Certified correlations of the spin-½ XYZ chain

Each site n ∈ ℤ has a spin Sₙ of length ½ (ħ = 1), and

H = Σₙ [SˣₙSˣₙ₊₁ + 0.5 SʸₙSʸₙ₊₁ + 2 SᶻₙSᶻₙ₊₁].

Bound the mean of O = SˣₙSˣₙ₊₁, averaged over n, in every ground state, and then other correlations.

Bounds are rounded outwards (lower ones down, upper ones up). Widths come from the printed bounds.

The spectrum of O runs from −0.25 to 0.25. A matrix-product state of bond dimension χ = 32 has energy at most U = −0.5683 per site. A ground state of H is a trial state for H + tΣₙO, so if that operator's energy is at least L(t), then t⟨O⟩ ≥ L(t) − U.

For t = 2, that operator is the sum of the translates of

K = 1.5 Sˣ₁Sˣ₂ + 1.5 Sˣ₂Sˣ₃ + 0.25 Sʸ₁Sʸ₂ + 0.25 Sʸ₂Sʸ₃ + Sᶻ₁Sᶻ₂ + Sᶻ₂Sᶻ₃.

The sectors of K begin at −0.9621 for even parity under Π(−1)^(s − m) and −0.9621 for odd. The lowest is a root of 64λ³ − 53λ + 6. So ⟨O⟩ ≥ (−0.963 + 0.5683)/2 ≥ −0.198.

For t = −1, take

K = 0.25 Sʸ₁Sʸ₂ + 0.25 Sʸ₂Sʸ₃ + Sᶻ₁Sᶻ₂ + Sᶻ₂Sᶻ₃.

The sectors of K begin at −√17/8 ≈ −0.5154 for even parity and −√17/8 ≈ −0.5154 for odd. So ⟨O⟩ ≤ (−0.516 + 0.5683)/(−1) ≤ −0.052.

Averaged over translations, any state's density matrix on S₁…S₇ has equal marginals on its first and last six spins. Minimizing the energy over all such matrices, at round values of t picked with hindsight from the optimization below, gives:

t | L(t) | ⟨O⟩
−1 | −0.508 | ≤ −0.060
−0.5 | −0.533 | ≤ −0.070
−0.2 | −0.5560 | ≤ −0.061
0.2 | −0.5971 | ≥ −0.144
0.5 | −0.635 | ≥ −0.134
1 | −0.710 | ≥ −0.142

With t optimized for each side, and shown rounded, the interval closes as follows. Each row rests on separate certificates, which are not printed. At infinite t, H drops out, which leaves a bound on O alone, such as an end of its spectrum. Widths are fractions of the operator's spectral range.

cluster | L(0) | best t (lower, upper) | ⟨O⟩ | width | time
S₁S₂ | −0.87501 | ∞, −1.5 | −0.25 to −0.045 | 41% | 0.03 s
S₁S₂S₃ | −0.616 | 1.78, −1.056 | −0.197 to −0.053 | 29% | 0.04 s
S₁…S₄ | −0.616 | 1.78, −1.056 | −0.197 to −0.053 | 29% | 0.05 s
S₁…S₅ | −0.585 | 0.77, −0.64 | −0.156 to −0.064 | 18% | 0.07 s
S₁…S₆ | −0.585 | 0.77, −0.64 | −0.156 to −0.064 | 18% | 0.1 s
S₁…S₇ | −0.5752 | 0.46, −0.43 | −0.134 to −0.071 | 13% | 0.9 s

Without any U, S₁…S₇ allows −0.25 to 0.25; with U = −0.49999 (χ = 1), −0.197 to 0.001; with U = −0.5662 (χ = 2), −0.138 to −0.067.

The same method bounds other means. The last two columns, from the density matrix that gives L(0) and from the trial state, are uncertified.

operator | spectral range | proved on S₁…S₇ | width | at L(0) | trial state
SˣₙSˣₙ₊₁ | 0.5 | −0.134 to −0.071 | 13% | −0.103 | −0.090
SʸₙSʸₙ₊₁ | 0.5 | −0.124 to −0.068 | 11% | −0.097 | −0.086
SᶻₙSᶻₙ₊₁ | 0.5 | −0.231 to −0.188 | 8.6% | −0.212 | −0.218
SˣₙSˣₙ₊₂ | 0.5 | 0.0003 to 0.064 | 13% | 0.030 | 0.023
SᶻₙSᶻₙ₊₂ | 0.5 | 0.131 to 0.212 | 16% | 0.176 | 0.187
SʸₙSʸₙ₊₂ | 0.5 | −0.013 to 0.043 | 11% | 0.014 | 0.011
SˣₙSˣₙ₊₃ | 0.5 | −0.061 to 0.006 | 13% | −0.025 | −0.011
SᶻₙSᶻₙ₊₃ | 0.5 | −0.212 to −0.125 | 17% | −0.173 | −0.185
SʸₙSʸₙ₊₃ | 0.5 | −0.045 to 0.009 | 11% | −0.017 | −0.007

The signs of ⟨SʸₙSʸₙ₊₂⟩, ⟨SˣₙSˣₙ₊₃⟩ and ⟨SʸₙSʸₙ₊₃⟩ stay open.